Sobolev-type inequalities for a Coulomb-plus-linear potential in two dimensions

(a) A particle in two dimensions has H = −∇² + V with V = r/2 − 4/r (ħ²/2m = 1). E₀ is its lowest energy with angular momentum ℓ = 1. Bound E₀ from below by integrals over the classically allowed region.
(b) As in (a), with V = 4r − 4/r.

Bounds are rounded outwards (lower ones down, upper ones up), and integrals are rounded up. Gaps and percentages come from the rounded numbers as printed.

(a) Writing ψ = re^(iθ)f(r) makes f a radial function in 4 dimensions, with ∇²f = f″ + 3f′/r and weight r³.

On the line, a well −v binds with energy at most κ², where κ^(2p − 1) = Cₚ∫vᵖ, C₁ = 1/2, C₂ = 3/16 and C₃ = 5/36 (Keller's sharp form of Sobolev's inequality). In the variable ln r, H ≥ μ says that the well r²(μ − V) binds with κ ≤ 1. V increases, so for μ = V(R) it is enough that Cₚ∫r^(2p − 1)(μ − V)ᵖ dr over (0, R) is at most 1.

With r = Rs, μ − V = a(1 − s) + b(1/s − 1), where a = R/2 and b = 4/R. Let Iₚ = ∫r^(2p − 1)(μ − V)ᵖ over (0, R).

I₁ = R²(a/6 + b/2) = R³/12 + 2R. At R = 0.9, with each term rounded up, that is at most 0.061 + 1.8 = 1.861, within the allowed 2, so E₀ ≥ (1/2)·0.9 − 4/0.9 = −719/180 > −3.995.

I₂ = R⁴(a²/60 + ab/15 + b²/12) = R⁶/240 + 2R⁴/15 + 4R²/3. At R = 1.73, with each term rounded up, that is at most 0.112 + 1.195 + 3.991 = 5.298, within the allowed 16/3, so E₀ ≥ (1/2)·1.73 − 4/1.73 > −1.448.

I₃ = R⁶(a³/504 + 3a²b/280 + 3ab²/140 + b³/60) = R⁹/4032 + 3R⁷/280 + 6R⁵/35 + 16R³/15. At R = 1.64, with each term rounded up, that is at most 0.022 + 0.342 + 2.034 + 4.706 = 7.104, within the allowed 36/5, so E₀ ≥ (1/2)·1.64 − 4/1.64 = −3319/2050 > −1.620.

Upper bound. The mean energy of any trial state is at least E₀. The state f = e^(−ar) has ⟨rⁿ⁺¹⟩/⟨rⁿ⟩ = (n + 4)/(2a), and kinetic energy a². So ⟨H⟩ = a² + 1/a − 8a/3, which has a minimum near a = 1.54, and a = 3/2 gives E₀ ≤ 9/4 + 2/3 − 4 = −13/12 < −1.083.

So −1.448 ≤ E₀ ≤ −1.083, a gap of 15% of the kinetic energy (2.36). Numerically (uncertified) E₀ ≈ −1.0949. On the same scale the lower bounds −3.995, −1.448 and −1.620 miss it by 123%, 15% and 22%, and the upper by 0.50%.

(b) With r = Rs, μ − V = a(1 − s) + b(1/s − 1), where a = 4R and b = 4/R.

I₁ = R²(a/6 + b/2) = 2R³/3 + 2R. At R = 0.8, with each term rounded up, that is at most 0.342 + 1.6 = 1.942, within the allowed 2, so E₀ ≥ 4·0.8 − 4/0.8 = −9/5 = −1.8.

I₂ = R⁴(a²/60 + ab/15 + b²/12) = 4R⁶/15 + 16R⁴/15 + 4R²/3. At R = 1.22, with each term rounded up, that is at most 0.88 + 2.364 + 1.985 = 5.229, within the allowed 16/3, so E₀ ≥ 4·1.22 − 4/1.22 = 2442/1525 > 1.60.

I₃ = R⁶(a³/504 + 3a²b/280 + 3ab²/140 + b³/60) = 8R⁹/63 + 24R⁷/35 + 48R⁵/35 + 16R³/15. At R = 1.15, with each term rounded up, that is at most 0.447 + 1.825 + 2.759 + 1.623 = 6.654, within the allowed 36/5, so E₀ ≥ 4·1.15 − 4/1.15 = 129/115 > 1.12.

Upper bound. The state f = e^(−ar) has ⟨rⁿ⁺¹⟩/⟨rⁿ⟩ = (n + 4)/(2a), and kinetic energy a². So ⟨H⟩ = a² + 8/a − 8a/3, which has a minimum near a = 2.18, and a = 2 gives E₀ ≤ 4 + 4 − 16/3 = 8/3 < 2.67.

A more flexible state does better. Take f = (1 + 3r)φ with φ = e^(−3r), so that f′/φ = −9r. Averaging over the normalized φ², ⟨rⁿ⁺¹⟩/⟨rⁿ⟩ = (n + 4)/6, so ⟨1/r⟩ = 2, ⟨r⟩ = 2/3, ⟨r²⟩ = 5/9 and ⟨r³⟩ = 5/9. Then
  norm = ⟨9r² + 6r + 1⟩ = 5 + 4 + 1 = 10
  kinetic = ⟨81r²⟩ = 45
  potential = ⟨36r³ + 24r² − 32r − 24 − 4/r⟩ = 20 + 40/3 − 64/3 − 24 − 8 = −20
and E₀ ≤ (45 − 20)/10 = 5/2 = 2.5.

So 1.60 ≤ E₀ ≤ 2.50, a gap of 20% of the kinetic energy (4.61). Numerically (uncertified) E₀ ≈ 2.487. On the same scale the lower bounds −1.80, 1.60 and 1.12 miss it by 93%, 19% and 30%, and the upper bounds 2.67 and 2.50 by 4.0% and 0.28%.